Casimir inequalities for the spin-(½, 3/2) Heisenberg dimerized J₁–J₂ chain

Each cell n ∈ ℤ has spins aₙ and bₙ of lengths ½ and 3/2 (ħ = 1), and

H = Σₙ [2 aₙ·bₙ + 4 bₙ·aₙ₊₁ + aₙ·aₙ₊₁ + bₙ·bₙ₊₁].

Bound the ground-state energy per cell, e, in exact rationals by adding angular momenta.

Bounds and percentage ranges are rounded outwards (lower ends down, upper ends up), but a fraction's decimal after ≈ is rounded to the nearest. The gap and percentages come from the printed bounds.

Averaged over n, let x = ⟨aₙ·bₙ⟩, y = ⟨bₙ·aₙ₊₁⟩, z = ⟨aₙ·aₙ₊₁⟩ and u = ⟨bₙ·bₙ₊₁⟩, so that e = 2x + 4y + z + u. A block here is two groups of spins, with one coupling inside each and one between them. The pairs in a group of total length A add up to [A(A + 1) − Σs(s + 1)]/2, and groups of lengths A ≥ B have a scalar product in [−B(A + 1), AB]. A block's lowest level is a linear inequality on the means, and a linear program combines these.

Single bonds give x ≥ −5/4, y ≥ −5/4, z ≥ −3/4 and u ≥ −15/4, so e ≥ −5/2 − 5 − 3/4 − 15/4 = −12.

Blocks of three spins:
- With a₁ + b₁ of length 1 or 2, 4 a₂·(a₁ + b₁) + a₁·b₁ is at least −4 − 5/4 = −21/4 or −6 + 3/4 = −21/4, so x + 4y + 4z ≥ −21/4 (the last optimum had −37/4).
- (b₁ + a₂ + b₂)² ≥ 3/4 (spin ½ or more) puts its three pairs' sum at or above (3/4 − 2×15/4 − 3/4)/2, so x + y + u ≥ −15/4 (was −25/4).
- With b₁ + b₂ of length 0, 1, 2 or 3, 4 a₂·(b₁ + b₂) + b₁·b₂ is at least 0 − 15/4 = −15/4, −4 − 11/4 = −27/4, −6 − 3/4 = −27/4 or −8 + 9/4 = −23/4, so 4x + 4y + u ≥ −27/4 (was −55/4).
Then e = (1/4)(x + 4y + 4z) + (3/4)(x + y + u) + (1/4)(4x + 4y + u) + (5/4)y ≥ −21/16 − 45/16 − 27/16 − 25/16 = −59/8 = −7.375. An optimal point is x = 1/4, y = −5/4, z = −1/8, u = −11/4.

Blocks of four spins:
- With a₂ + b₂ of length 1 or 2, 2 (b₁ + a₃)·(a₂ + b₂) + 3 a₂·b₂ is at least −6 − 15/4 = −39/4 or −12 + 9/4 = −39/4, so 3x + 4y + 2z + 2u ≥ −39/4 (was −10).
Then e = (1/22)(x + 4y + 4z) + (9/22)(3x + 4y + 2z + 2u) + (2/11)(4x + 4y + u) + (16/11)y ≥ −21/88 − 351/88 − 27/22 − 20/11 = −80/11 ≈ −7.2727. An optimal point is x = 9/44, y = −5/4, z = −5/44, u = −113/44. Such blocks of five or six gain nothing in x, y, z and u alone.

Bring in the uncoupled p = ⟨bₙ·aₙ₊₂⟩, which must cancel in the end:
- With b₁ + b₂ + a₃ of length ½, 3/2, 5/2 or 7/2, 3 a₂·(b₁ + b₂ + a₃) + b₁·b₂ + b₁·a₃ + b₂·a₃ is at least −9/4 − 15/4 = −6, −15/4 − 9/4 = −6, −21/4 + 1/4 = −5 or −27/4 + 15/4 = −3, so 3x + 4y + 3z + u + p ≥ −6.
- With b₂ + a₃ of length 1 or 2, (b₁ + b₃)·(b₂ + a₃) + 2 b₂·a₃ is at least −4 − 5/2 = −13/2 or −8 + 3/2 = −13/2, so x + 2y + 2u + p ≥ −13/2.
- With b₁ + a₂ of length 1 or 2, −4 a₃·(b₁ + a₂) + b₁·a₂ is at least −2 − 5/4 = −13/4 or −4 + 3/4 = −13/4, so y − 4z − 4p ≥ −13/4.
Then e = (3/5)(3x + 4y + 3z + u + p) + (1/5)(x + 2y + 2u + p) + y + (1/5)(y − 4z − 4p) ≥ −18/5 − 13/10 − 5/4 − 13/20 = −34/5 = −6.8. An optimal point is x = 29/60, y = −5/4, z = −11/60, u = −31/12, p = 41/60.

Bring in the uncoupled q = ⟨aₙ·bₙ₊₁⟩ and r = ⟨bₙ·bₙ₊₂⟩, which must cancel in the end:
- With b₁ + a₂ + b₃ and b₂ + a₃ of lengths (½, 1), (½, 2), (3/2, 1), (3/2, 2), (5/2, 1), (5/2, 2), (7/2, 1) or (7/2, 2), 20 (b₂ + a₃)·(b₁ + a₂ + b₃) + 8 (b₁·a₂ + b₁·b₃ + a₂·b₃) + 41 b₂·a₃ is at least −405/4, −117/4, −477/4, −309/4, −477/4, −429/4, −445/4 or −477/4, so 40x + 49y + 20z + 40u + 20p + 8q + 8r ≥ −477/4.
- With b₁ + a₂ and a₃ + b₃ of lengths (1, 1), (1, 2), (2, 1) or (2, 2), −2 (b₁ + a₂)·(a₃ + b₃) + 2 b₁·a₂ + a₃·b₃ is at least −2 − 5/2 − 5/4 = −23/4, −4 − 5/2 + 3/4 = −23/4, −4 + 3/2 − 5/4 = −15/4 or −8 + 3/2 + 3/4 = −23/4, so x + 2y − 2z − 2p − 2q − 2r ≥ −23/4.
Then e = (1/56)(x + 4y + 4z) + (13/28)(3x + 4y + 3z + u + p) + (3/224)(40x + 49y + 20z + 40u + 20p + 8q + 8r) + (3/56)(x + 2y − 2z − 2p − 2q − 2r) + (129/112)y + (5/32)(y − 4z − 4p) ≥ −3/32 − 39/14 − 1431/896 − 69/224 − 645/448 − 65/128 = −377/56 ≈ −6.7321. An optimal point is x = 11/28, y = −5/4, z = −9/56, u = −33/14, p = 37/56, q = −1/4, r = 11/7.

All two-group blocks of up to six among seven consecutive spins (ordered a₁, b₁, a₂, …), with 12 unknowns, give e ≥ −74/11 ≈ −6.7273 from 5 inequalities, a separate certificate that is not printed. The uncoupled p, q and r were picked with hindsight, by trying subsets of the means in this program's certificate.

From above, take products of blocks in which two groups at full length are coupled to their least total spin. The projection theorem gives the moments, and a bond between blocks has their product. Periods of 1, 2, 3 and 4 cells were searched.
- Single spins, repeated every two cells: point a₁, b₁ up and a₂, b₂ down. Then x = 3/4, y = −3/4, z = −1/4 and u = −9/4, so e ≤ −4.
- Pairs, repeated every two cells: couple b₁ with a₂ to total spin 1, pointing down, so that ⟨b₁·a₂⟩ = −5/4, ⟨bᶻ₁⟩ = −5/4 and ⟨aᶻ₂⟩ = 1/4; likewise b₂ with a₃, pointing up. Then x = 5/16, y = −5/4, z = −1/16 and u = −25/16, so e ≤ −6.
- Up to four spins: nothing lower was found.

Numerically, locally translation-invariant density matrices on 8 spins certify e ≥ −6.503 (2 s for the best cluster tried), and a matrix-product state of bond dimension 32 certifies e ≤ −6.431 (2 s). The gap between the rational bounds −74/11 (from all two-group blocks) and −6 is 0.727, about 11% of |e| ≈ 6.431. By the numerical bounds, the rational lower bound's own error is 30 to 41% of that gap.

The matrix-product state has x = 0.399, y = −1.240, z = −0.092, u = −2.178, p = 0.468, q = −0.148 and r = 1.062 (uncertified). Its excess over −377/56 is the sum of each inequality's slack times its multiplier:

inequality | slack | multiplier | product
x + 4y + 4z ≥ −21/4 | 0.321 | 1/56 | 0.006
3x + 4y + 3z + u + p ≥ −6 | 0.251 | 13/28 | 0.117
40x + 49y + 20z + 40u + 20p + 8q + 8r ≥ −477/4 | 2.162 | 3/224 | 0.029
x + 2y − 2z − 2p − 2q − 2r ≥ −23/4 | 1.089 | 3/56 | 0.058
y ≥ −5/4 | 0.010 | 129/112 | 0.012
y − 4z − 4p ≥ −13/4 | 0.506 | 5/32 | 0.079

These products, from the rounded means, add up to 0.301.